Rydberg blockade on an 8-site fragment of the simple cubic lattice, at detuning Δ = 0

Among 8 atoms, the blockaded pairs are 1–2, 1–4, 1–6, 2–3, 2–5, 2–7, 4–5, 5–8, 6–7, 7–8. No such pair may be doubly excited. In units of half the Rabi frequency, H = −Σ σˣᵢ − Δk on the allowed configurations, where k counts excited atoms and Δ = 0. Bound the lowest energy E₀.

Bounds, including those on Hψ/ψ, ⟨k⟩ and the cliques' levels, are rounded outwards (lower ones down, upper ones up). Widths come from the printed bounds.

Keeping the blockade only inside the cliques {1,6}, {2,3}, {4,5}, {7,8} enlarges the space, which can only lower the energy. Each clique is then a superatom whose drive grows as √size, with lowest level −√2 > −1.415, so E₀ ≥ −4×1.415 = −5.66.

Off-diagonal elements are ≤ 0, so E₀ ≥ min Hψ/ψ for any ψ > 0 (Barta). The N(k) configurations with k excitations leave at most F(k) atoms free to be excited. Take ψ = 0.71ᵏ. Then Hψ/ψ (last column) is lowest for an excited set that leaves the most free:
k | N | such a set | its free atoms | F | −k/0.71 − 0.71F ≥
0 | 1 | {} | {1…8} | 8 | −5.68
1 | 8 | {3} | {1,4…8} | 6 | −5.67
2 | 18 | {1,3} | {5,7,8} | 3 | −4.95
3 | 14 | {4,6,8} | {2,3} | 2 | −5.65
4 | 3 | {1,3,5,7} | {} | 0 | −5.64
So this ψ gives E₀ ≥ −5.68. From above, ψ = 0.7ᵏ weights the rows by N×0.49ᵏ ≈ 1, 3.92, 4.32, 1.65, 0.173. The unrounded weights give ⟨k⟩ ≥ 1.644, so E₀ ≤ −(2/0.7)⟨k⟩ ≤ −4.69.

Now let ψ be any function of k. Barta gives E₀ ≥ −5.39 if every ratio r(k) = ψ(k+1)/ψ(k) has F(k)r(k) ≤ 5.39 − k/r(k−1). Rounding each down:
  r(0) = 5.39/8 → 0.673
  r(1) = (5.39 − 1/0.673)/6 → 0.65
  r(2) = (5.39 − 2/0.65)/3 → 0.771
  r(3) = (5.39 − 3/0.771)/2 → 0.749
and finally 5.39 − 4/0.749 ≈ 0.050 ≥ 0. This is a tridiagonal eigenproblem with squared off-diagonals (k+1)F(k) = 8, 12, 9, 8. Rayleigh's upper bound replaces F(k) by its mean (k+1)N(k+1)/N(k), giving 8, 2²×18/8 ≈ 9.00, 3²×14/18 ≈ 7.00, 4²×3/14 ≈ 3.43.

Barta's and Rayleigh's bounds, each optimized separately, with parameters counted after symmetry and widths relative to the 4.8137 that driving provably gains:
  ψ(k), from the two tridiagonal eigenvalues (4 parameters): [−5.3852, −4.7227], 14%
  a factor per excited atom (4 parameters): [−5.6569, −4.7764], 18%
  × a function of k (7 parameters): [−5.1793, −4.7844], 8.2%
  × a factor per free atom (10 parameters): [−4.8939, −4.8119], 1.7%
  × second-neighbour pair factors (13 parameters): [−4.8369, −4.8129], 0.50%
  eigenvector (all 44 configurations): [−4.8138, −4.8137]

Elsewhere ψ(k) gives [−1.79, −1.69] at Δ = −4, [−10.70, −9.66] at Δ = 2 and [−80.40, −80.17] at Δ = 20. For large Δ the ends approach −4Δ − 8/Δ and −4Δ − 3.43/Δ.